Three lower bounds compared for a quadratic potential with a 1/r³ core on the half-line

(a) A particle on the half-line x > 0, with ψ(0) = 0, has H = −d²/dx² + V with V = x²/2 + 1/(4x³) (ħ²/2m = 1). E₀ is its lowest energy. Bound E₀ by a solvable potential, by a factorization and by Temple's inequality.
(b) As in (a), with V = x²/2 + 1/(2x³).

Bounds are rounded outwards (lower ones down, upper ones up), and energy variances are rounded up. Gaps, percentages and ratios of misses come from the rounded numbers as printed.

(a) Writing ψ = xf(x) makes f a radial function in 3 dimensions, with ∇²f = f″ + 2f′/x and weight x².

The isotonic potential V₀ = 49x²/100 + 5/(16x²) has levels eₙ = (7/10)(4n + 7/2). Since
  x³(V − V₀ + 1/16) = x⁵/100 + x³/16 − 5x/16 + 1/4 = (x − 1)²(x³/100 + x²/50 + 37x/400 + 39/1600) + (9/64)(x − 19/15)² ≥ 0
min–max gives E₀ ≥ 49/20 − 1/16 = 191/80.

For real W(x), integrating ‖f′ + Wf‖² by parts gives H = A†A + U, with A = d/dx + W and U = V + div W − W², where div W = W′ + 2W/x (it is enough to treat f that vanish near x = 0). As A†A ≥ 0, E₀ ≥ inf U, and a number lies under U if the difference can be written with no negative term. With W = kx + b + a/x, U = (1/2 − k²)x² − 2bkx − 2ak − b² + 3k + (2b − 2ab)/x + (a − a²)/x² + 1/(4x³), and inf U is largest near a = −0.552, b = 0.259 and k = 0.635. For W = 19x/30 + 1/4 − 8/(15x),
  div W = 19/10 + 1/(2x) − 8/(15x²) and W² = 361x²/900 + 19x/60 − 2207/3600 − 4/(15x) + 64/(225x²)
  U = 89x²/900 − 19x/60 + 9047/3600 + 23/(30x) − 184/(225x²) + 1/(4x³)
  x³(U − 247/100) = 89x⁵/900 − 19x⁴/60 + 31x³/720 + 23x²/30 − 184x/225 + 1/4 = (x − 7/10)²[(89/900)x(x − 2)² + (163/750)(x − 3/2)² + 23x/15000 + 203/25000] + 929x/300000 + 4007/625000 ≥ 0
so E₀ ≥ 247/100 = 2.47.

Let E₁ be the next level. The isotonic potential V₀ = 49x²/100 + 5/(16x²) has levels eₙ = (7/10)(4n + 7/2). Since
  x³(V − V₀ + 7/80) = x⁵/100 + 7x³/80 − 5x/16 + 1/4 = (x − 1)²(x³/100 + x²/50 + 47x/400 + 43/200) + 7/200 ≥ 0
min–max gives E₁ ≥ 21/4 − 7/80 = 413/80 > 5. If E₁ ≥ ρ, then (H − E₀)(H − ρ) ≥ 0, so a state of mean energy η < ρ and variance σ² gives Temple's bounds η − σ²/(ρ − η) ≤ E₀ ≤ η.

For f = φ = x² e^(−2x), (H + 4)f = (x²/2 + 12/x − 6/x² + 1/(4x³))φ. Averaging over the normalized φ², ⟨xⁿ⁺¹⟩/⟨xⁿ⟩ = (n + 7)/4, so ⟨1/x⁶⟩ = 256/45, ⟨1/x⁵⟩ = 64/45, ⟨1/x⁴⟩ = 32/45, ⟨1/x³⟩ = 8/15, ⟨1/x²⟩ = 8/15, ⟨1/x⟩ = 2/3, ⟨x⟩ = 7/4, ⟨x²⟩ = 7/2 and ⟨x⁴⟩ = 315/16. Then
  (f, (H + 4)f) = ⟨x²/2 + 12/x − 6/x² + 1/(4x³)⟩ = 7/4 + 8 − 16/5 + 2/15 = 401/60
  ‖(H + 4)f‖² = ⟨x⁴/4 + 12x − 6 + 1/(4x) + 144/x² − 144/x³ + 42/x⁴ − 3/x⁵ + 1/(16x⁶)⟩ = 315/64 + 21 − 6 + 1/6 + 384/5 − 384/5 + 448/15 − 64/15 + 16/45 = 132607/2880
so η = −4 + 401/60 = 161/60 and σ² = 132607/2880 − (401/60)² < 1.38. Thus E₀ ≥ 161/60 − 1.38/(5 − 161/60) = 17411/8340 > 2.087.

So 2.470 ≤ E₀ ≤ 2.684, a gap of 12% of the zero-point energy (1.79). Numerically (uncertified) E₀ ≈ 2.5325. On the same scale the lower bounds 2.387, 2.470 and 2.087 miss it by 8.1%, 3.5% and 25%, and the upper by 8.5%. Here the factorization comes 0.1455/0.0625 ≈ 2.3 times closer than the solvable potential.

(b) The isotonic potential V₀ = 49x²/100 + 14/(25x²) has levels eₙ = (7/10)(4n + 19/5). Since
  x³(V − V₀ + 1/10) = x⁵/100 + x³/10 − 14x/25 + 1/2 = x(x − 1)²(x²/100 + x/50 + 13/100) + (6/25)(x − 23/16)² + 13/3200 ≥ 0
min–max gives E₀ ≥ 133/50 − 1/10 = 64/25.

With W = kx + b + a/x, U = (1/2 − k²)x² − 2bkx − 2ak − b² + 3k + (2b − 2ab)/x + (a − a²)/x² + 1/(2x³), and inf U is largest near a = −0.830, b = 0.350 and k = 0.617. For W = 5x/8 + 13/40 − 4/(5x),
  div W = 15/8 + 13/(20x) − 4/(5x²) and W² = 25x²/64 + 13x/32 − 1431/1600 − 13/(25x) + 16/(25x²)
  U = 7x²/64 − 13x/32 + 4431/1600 + 117/(100x) − 36/(25x²) + 1/(2x³)
  x³(U − 4283/1600) = 7x⁵/64 − 13x⁴/32 + 37x³/400 + 117x²/100 − 36x/25 + 1/2 = (x − 4/5)²[(x − 2)²(7x/64 + 497/2720) + (2/85)(x − 23/20)²] + x/625 + 77/6250 ≥ 0
so E₀ ≥ 4283/1600 > 2.676.

The isotonic potential V₀ = 49x²/100 + 14/(25x²) has levels eₙ = (7/10)(4n + 19/5). Since
  x³(V − V₀ + 1/5) = x⁵/100 + x³/5 − 14x/25 + 1/2 = (x − 1)²(x³/100 + x²/50 + 23x/100 + 11/25) + 9x/100 + 3/50 ≥ 0
min–max gives E₁ ≥ 273/50 − 1/5 = 263/50 > 21/4.

For f = φ = x² e^(−2x), (H + 4)f = (x²/2 + 12/x − 6/x² + 1/(2x³))φ. Averaging over the normalized φ², ⟨xⁿ⁺¹⟩/⟨xⁿ⟩ = (n + 7)/4, so ⟨1/x⁶⟩ = 256/45, ⟨1/x⁵⟩ = 64/45, ⟨1/x⁴⟩ = 32/45, ⟨1/x³⟩ = 8/15, ⟨1/x²⟩ = 8/15, ⟨1/x⟩ = 2/3, ⟨x⟩ = 7/4, ⟨x²⟩ = 7/2 and ⟨x⁴⟩ = 315/16. Then
  (f, (H + 4)f) = ⟨x²/2 + 12/x − 6/x² + 1/(2x³)⟩ = 7/4 + 8 − 16/5 + 4/15 = 409/60
  ‖(H + 4)f‖² = ⟨x⁴/4 + 12x − 6 + 1/(2x) + 144/x² − 144/x³ + 48/x⁴ − 6/x⁵ + 1/(4x⁶)⟩ = 315/64 + 21 − 6 + 1/3 + 384/5 − 384/5 + 512/15 − 128/15 + 64/45 = 136159/2880
so η = −4 + 409/60 = 169/60 and σ² = 136159/2880 − (409/60)² < 0.811. Thus E₀ ≥ 169/60 − 0.811/(21/4 − 169/60) = 27193/10950 > 2.483.

So 2.676 ≤ E₀ ≤ 2.817, a gap of 8.1% of the zero-point energy (1.75). Numerically (uncertified) E₀ ≈ 2.7341. On the same scale the lower bounds 2.560, 2.676 and 2.483 miss it by 9.9%, 3.3% and 14%, and the upper by 4.7%. Here the factorization comes 0.1741/0.0581 ≈ 3.0 times closer than the solvable potential.